The monomer–dimer gas on the CdSO₄ net with two types of bond

The infinite CdSO₄ net has sites A and B in each cell (r₁,r₂,r₃). With a bare letter meaning cell 0, the bonds of type 1 are the translates of A–B and A–B(0,0,−1); those of type 2 are the translates of A–A(0,1,0) and B–B(1,0,0). Dimers cover bonds, no two sharing a site, with activity 3z on type 1 and z on type 2, where z = 1/2. Bound the pressure p = lim (ln Z)/N per site.

Bounds are rounded outwards (lower ones down, upper ones up). Gaps and percentages come from the printed numbers.

By Heilmann–Lieb the matching polynomial's roots are real, with squares x ≤ 4×7 = 28, as a path continues along bonds of total weight at most 7. So p is the mean of g(x) = ½ ln(1 + (1/2)x), whose derivatives alternate in sign. By Godsil, ⟨xᵏ⟩ counts closed walks of length 2k on the tree of self-avoiding paths, each outward step weighted by its activity over z.

From any site, the paths of 1, 2, … steps weigh 8, 44, 248, 1388, 7784, and the closed walks of 2, 4, … steps 8, 8² + 2×3×5 + 2×7 = 108, 8³ + 2×8×44 + 2×3×5² + 2×7² + 248 = 1712, then 29452 and 532848.
With two rings of 6 bonds per cell, of total weight 162, the mean first departs from that on the tree of all non-reversing paths at k = 6: 9977784 − 12×162/2 = 9976812.

For k = 0, 1, …, the moments mₖ = ⟨xᵏ⟩ begin 1, 8, 108, 1712, 29452, 532848, 9976812, 191511720. The means of (28 − x)xᵏ begin 20, 116, 1312, 18484, 291808, 4942932.

A Gauss, Radau or Lobatto rule replaces the spectrum by a few weighted nodes with the same moments up to order K, fixing none, one or both ends of x's range as nodes. The others are the roots of a polynomial that is orthogonal under the weight which vanishes at those ends. The rule integrates a Hermite interpolant of g, whose remainder has one sign, so rules with a node at 0 give lower bounds and the others upper bounds.
K = 1: Lobatto gives (5/7) g(0) + (2/7) g(28), so p ≥ 0.386.
   Gauss gives g(8), so p ≤ 0.805.
K = 2: Radau gives (11/27) g(0) + (16/27) g(27/2), so p ≥ 0.606.
   Radau gives (100/111) g(29/5) + (11/111) g(28) ≈ 0.6131 + 0.1342, so p ≤ 0.748.
K = 3: Lobatto gives (799/2296) g(0) + 0.6145 g(328/29) + (127/3388) g(28) ≈ 0 + 0.582 + 0.051, so p ≥ 0.633.
   Gauss, from the roots of 11x² − 212x + 508, gives 0.6198 g(2.804) + 0.3802 g(16.47) ≈ 0.272 + 0.423, so p ≤ 0.695.
K = 4: Radau, from the roots of 127x² − 3170x + 15617, gives 0.2544 g(0) + 0.4868 g(6.754) + 0.2588 g(18.21) ≈ 0 + 0.359 + 0.299, so p ≥ 0.658.
   Radau, from the roots of 799x² − 13593x + 26425, gives 0.5558 g(2.239) + 0.4296 g(14.77) + 0.01459 g(28) ≈ 0.209 + 0.457 + 0.020, so p ≤ 0.686.
K = 5: Lobatto, from the roots of 5285x² − 119984x + 514923, gives 0.2299 g(0) + 0.4569 g(5.746) + 0.3075 g(16.96) + 0.005748 g(28) ≈ 0 + 0.3093 + 0.3458 + 0.0078, so p ≥ 0.662.
   Gauss, from the roots of 137x³ − 4200x² + 31887x − 36040, gives 0.4296 g(1.365) + 0.3861 g(9.985) + 0.1843 g(19.31) ≈ 0.112 + 0.346 + 0.218, so p ≤ 0.676.
K = 6: Radau, from the roots of 130645x³ − 4734856x² + 48621155x − 124095976, gives 0.183946 g(0) + 0.368826 g(3.8296) + 0.310002 g(12.384) + 0.137226 g(20.028) ≈ 0 + 0.1973 + 0.3058 + 0.1646, so p ≥ 0.6677.
   Radau, from the roots of 4142795x³ − 117824056x² + 808045437x − 786176600, gives 0.396304 g(1.16167) + 0.37702 g(8.8774) + 0.224437 g(18.4016) + 0.002237 g(28) ≈ 0.09074 + 0.31925 + 0.26062 + 0.00303, so p ≤ 0.6737.

Gaps are relative to the last row's midpoint, p ≈ 0.670, and some odd K are skipped.
K | p ≥ | p ≤ | gap/p
6 | 0.6677 | 0.6737 | 0.90%
7 | 0.6685 | 0.6715 | 0.45%
8 | 0.6696 | 0.6711 | 0.22%
10 | 0.67011 | 0.67048 | 0.055%
12 | 0.670228 | 0.670324 | 0.014%
These rules and 12 exact moments took 0.4 s. The Mayer series begins 2 − 27/4 + 107/3 − 7363/32 ≈ −199.2, with growing terms. Over a range of z, K = 8 gives:
z | p ≥ | p ≤
1/8 | 0.303181 | 0.303193
1/4 | 0.46582 | 0.46601
1/2 | 0.6696 | 0.6711
1 | 0.9074 | 0.9141
2 | 1.169 | 1.190
5 | 1.538 | 1.593

The covered share of the sites is ρ = ⟨zx/(1 + zx)⟩. Its derivatives in x alternate too, and the rules without the top node are Padé approximants. These are the first few.
ρ ≤ 8z/(1 + 8z) = 0.8000
ρ ≥ 16z/(2 + 27z) ≥ 0.5161
ρ ≤ (88z + 508z²)/(11 + 212z + 508z²) ≤ 0.7009
ρ ≥ (1016z + 11644z²)/(127 + 3170z + 15617z²) ≥ 0.6087
ρ ≤ (1096z + 18804z² + 36040z³)/(137 + 4200z + 31887z² + 36040z³) ≤ 0.6630
K = 12 gives 0.64435 ≤ ρ ≤ 0.64507. The Bethe approximation, which ignores rings, gives p ≈ 0.670194, and that lies 0.0051% of p below the lower bound.